Choosing moments to bound the energy of a 13-site piece of the square lattice in the extended Hubbard model

The sites, with one orbital each, lie on a square grid:

 1   2
 3   4   5   6
     7       8
     9  10  11  12  13

The 14 nearest-neighbour bonds are 1–2, 3–4–5–6, 9–10–11–12–13, 1–3, 2–4, 4–7, 6–8, 7–9 and 8–11. The Hamiltonian is H = −t Σ hᵢⱼ + U Σ nᵢ↑nᵢ↓ + V Σ (nᵢ − 1)(nⱼ − 1), where hᵢⱼ = Σσ (c†ᵢσ cⱼσ + h.c.) hops along a bond. Here t = 1, U = 12 and V = 3 on the bonds, so energies are in units of t.

E₀ is the lowest energy of this finite lattice model with 13 electrons. Which of 11 families of constraints raise a lower bound on it most cheaply?

Bounds are rounded outwards (lower ones down, upper ones up), and in the table of candidates, shares between 1.5% and 2% are rounded down. Unless stated otherwise, gaps and percentages come from the printed numbers.

The one-electron levels are ±2.397, ±2, ±1.414, ±1.267, ±0.807 and 0 (three times), so 13 free electrons leave an open shell, with three in the three orbitals at 0, at a total of −15.77. With the interaction, the best determinant found gives E₀ ≤ −3.0305, and a matrix-product state of bond dimension 200 gives E₀ ≤ −3.9407. Their difference, 0.9102, serves as the correlation energy.

A ground state chosen with total Sᶻ = ½ makes the matrix ⟨A†B⟩ positive semidefinite for A, B in any list of operators, and has ⟨A†(Σnᵢ − 13)⟩ = ⟨A†(Sᶻ − ½)⟩ = 0, so the least ⟨H⟩ under these conditions is a lower bound. The first list has 1, cᵢσ, nᵢ, nᵢ↑nᵢ↓, cᵢ↑cᵢ↓, the spins Sᵢ and their adjoints. Averaging over particle–hole conjugation and the four permutations of the sites that preserve H leaves 358 unknown moments, and the bound is −15.7690, which up to rounding is no better than dropping the interaction. No state has the optimal moments found. They make site 12 empty, single and double with probabilities p₀ = 0.000, p₁ = 1.000 and p₂ = 0.000, for which Cauchy–Schwarz limits √(⟨h₁₁,₁₂⟩² + ⟨h₁₂,₁₃⟩²) to √(8p₁)(√p₀ + √p₂) = 0.00, yet they have √(0.932² + 1.722²) = 1.96.

At site 11 the equations of motion are
  [c₁₁↑, H] = −c₈↑ − c₁₀↑ − c₁₂↑ + 12n₁₁↓c₁₁↑ + φc₁₁↑,
  [n₁₁↓c₁₁↑, H] = 12n₁₁↓c₁₁↑ + φn₁₁↓c₁₁↑ − (n₁₁↓c₈↑ − S⁻₁₁c₈↓ + c†₈↓c₁₁↑c₁₁↓) − (n₁₁↓c₁₀↑ − S⁻₁₁c₁₀↓ + c†₁₀↓c₁₁↑c₁₁↓) − (n₁₁↓c₁₂↑ − S⁻₁₁c₁₂↓ + c†₁₂↓c₁₁↑c₁₁↓),
where φ = 3(n₈ − 1) + 3(n₁₀ − 1) + 3(n₁₂ − 1) is the potential of the other sites.
They suggest some of these 11 candidates, each taken together with adjoints, spin-rotated images and i ↔ j:
- Hubbard operators: nᵢ↓cᵢ↑ on the 13 sites
- bond hops: c†ᵢσ cⱼσ′ on the 14 bonds
- bond pairs: cᵢσ cⱼσ′ on the 14 bonds
- spin-dressed electrons: Sᶻᵢcⱼ↑ + S⁻ᵢcⱼ↓ on the 14 bonds
- charge-dressed electrons: nᵢcⱼ↑ on the 14 bonds
- electron triples: cᵢ↑cᵢ↓cⱼ↑ on the 14 bonds
- assisted hops: Σσ (nᵢ,−σ − ½)c†ᵢσ cⱼσ on the 14 bonds
- distant spin dressings: Sᶻᵢcₖ↑ + S⁻ᵢcₖ↓ on the 17 pairs i, k two bonds apart
- distant pairs: cᵢσ cₖσ′ on the 17 pairs i, k two bonds apart
- two-site density matrices: ρ ⪰ 0 on the 14 bonds
- three-site density matrices: ρ ⪰ 0 on the 19 connected triples

Each round tries every candidate left. The table gives the share of the remaining gap that it closes, and in brackets the moments that it adds. Of those that close at least 2% and a third of the round's largest share, the best per added moment is kept. A row ends when its family is kept. We stop after six rounds. Figures for sets whose bounds aren't printed use unrounded values.

candidate | round 1 | round 2 | round 3 | round 4 | round 5 | round 6
Hubbard operators | 70% (125) | 61% (101)
bond hops | 86% (518) | 79% (502) | 52% (502) | 6% (473) | 1.9% (473) | 13% (386)
bond pairs | 51% (209) | 28% (193) | <0.1% (193) | 0% (182) | 0% (164) | 5% (142)
spin-dressed electrons | 0% (333) | 26% (309) | 36% (449) | 40% (688) | 29% (688) | 54% (558)
charge-dressed electrons | 74% (315) | 60% (291) | 57% (431)
electron triples | 0% (203) | 9% (187) | 0% (187) | 19% (165)
assisted hops | 49% (462) | 59% (438) | 36% (438) | 0.1% (402) | <0.1% (402) | 18% (340)
distant spin dressings | 0% (388) | 13% (388) | 9% (519) | 17% (847) | 12% (847) | 16% (775)
distant pairs | 1% (268) | 6% (268) | 0% (251) | 0% (251) | 0% (251) | 0% (240)
two-site density matrices | 35% (24)
three-site density matrices | 86% (865) | 78% (841) | 70% (814) | 43% (709) | 35% (662)

round | added | moments | largest block | seconds for the kept set | E₀ ≥ | gap/correlation energy
1 | two-site density matrices | 382 | 18 | 0.2 | −11.5744 | 839%
2 | Hubbard operators | 483 | 18 | 0.3 | −6.9534 | 331%
3 | charge-dressed electrons | 914 | 34 | 0.8 | −5.2296 | 142%
4 | electron triples | 1079 | 34 | 1.0 | −4.9804 | 114%
5 | three-site density matrices | 1741 | 34 | 3.8 | −4.6214 | 75%
6 | spin-dressed electrons | 2299 | 50 | 8.1 | −4.2567 | 35%

The spin-dressed electrons work together with the two-site density matrices: they raise the bound by under 0.001 in round 1, but by 2.022 in round 2. Once the Hubbard operators are in, the gain from assisted hops falls from 4.486 to 1.077. Leaving one family out of the final set multiplies its gap by 1.00 (two-site density matrices), 2.4 (Hubbard operators), 1.12 (charge-dressed electrons), 1.01 (electron triples), 2.3 (three-site density matrices) and 2.2 (spin-dressed electrons).

Here are some uncertified moments of the optima found, beside the symmetry-averaged trial state's. Some spin correlations are left out.

moment | round 1 | round 2 | round 6 | trial state
⟨n₁↑n₁↓⟩ | 0.040 | 0.057 | 0.030 | 0.028
⟨n₂↑n₂↓⟩ | 0.038 | 0.055 | 0.027 | 0.025
⟨n₄↑n₄↓⟩ | 0.053 | 0.080 | 0.051 | 0.044
⟨n₅↑n₅↓⟩ | 0.045 | 0.063 | 0.033 | 0.028
⟨n₆↑n₆↓⟩ | 0.047 | 0.064 | 0.035 | 0.030
⟨n₈↑n₈↓⟩ | 0.047 | 0.062 | 0.033 | 0.028
⟨n₁₁↑n₁₁↓⟩ | 0.048 | 0.066 | 0.043 | 0.038
⟨h₁₂⟩ | 0.987 | 0.850 | 0.579 | 0.555
⟨h₂₄⟩ | 0.910 | 0.655 | 0.456 | 0.449
⟨h₄₅⟩ | 1.066 | 0.757 | 0.543 | 0.447
⟨h₅₆⟩ | 1.109 | 0.927 | 0.645 | 0.608
⟨h₆₈⟩ | 1.149 | 0.908 | 0.618 | 0.540
⟨h₈,₁₁⟩ | 1.148 | 0.806 | 0.598 | 0.536
⟨h₁₁,₁₂⟩ | 1.146 | 0.652 | 0.432 | 0.388
⟨S₁·S₂⟩ | – | – | −0.446 | −0.456
⟨S₂·S₄⟩ | – | – | −0.299 | −0.330
⟨S₄·S₅⟩ | – | – | −0.341 | −0.280
⟨S₅·S₆⟩ | – | – | −0.459 | −0.468
⟨S₆·S₈⟩ | – | – | −0.431 | −0.390
⟨S₈·S₁₁⟩ | – | – | −0.410 | −0.382

With the multipliers checked in interval arithmetic, the families kept give −4.2567 ≤ E₀ ≤ −3.9407. For other values of V, here is the bracket with the first list and Hubbard operators, and the share of it that one more family closes.

V | 0 | 1.5 | 6 | 12
E₀ ≤ | −3.054 | −3.443 | −6.878 | −73.168
E₀ ≥ | −4.128 | −5.365 | −20.186 | −82.765
bond hops | 1% | 36% | 61% | 25%
bond pairs | <0.1% | 0.1% | 0% | 9%
spin-dressed electrons | 57% | 37% | 0.4% | 1%
charge-dressed electrons | 12% | 45% | 57% | 32%
electron triples | 0% | 11% | 21% | 19%
assisted hops | 0% | 1% | 2% | 1%
distant spin dressings | 16% | 15% | 1% | 0.4%
distant pairs | 0% | 0% | 0% | 0%
two-site density matrices | 0.3% | 11% | 21% | 19%
three-site density matrices | 44% | 63% | 60% | 64%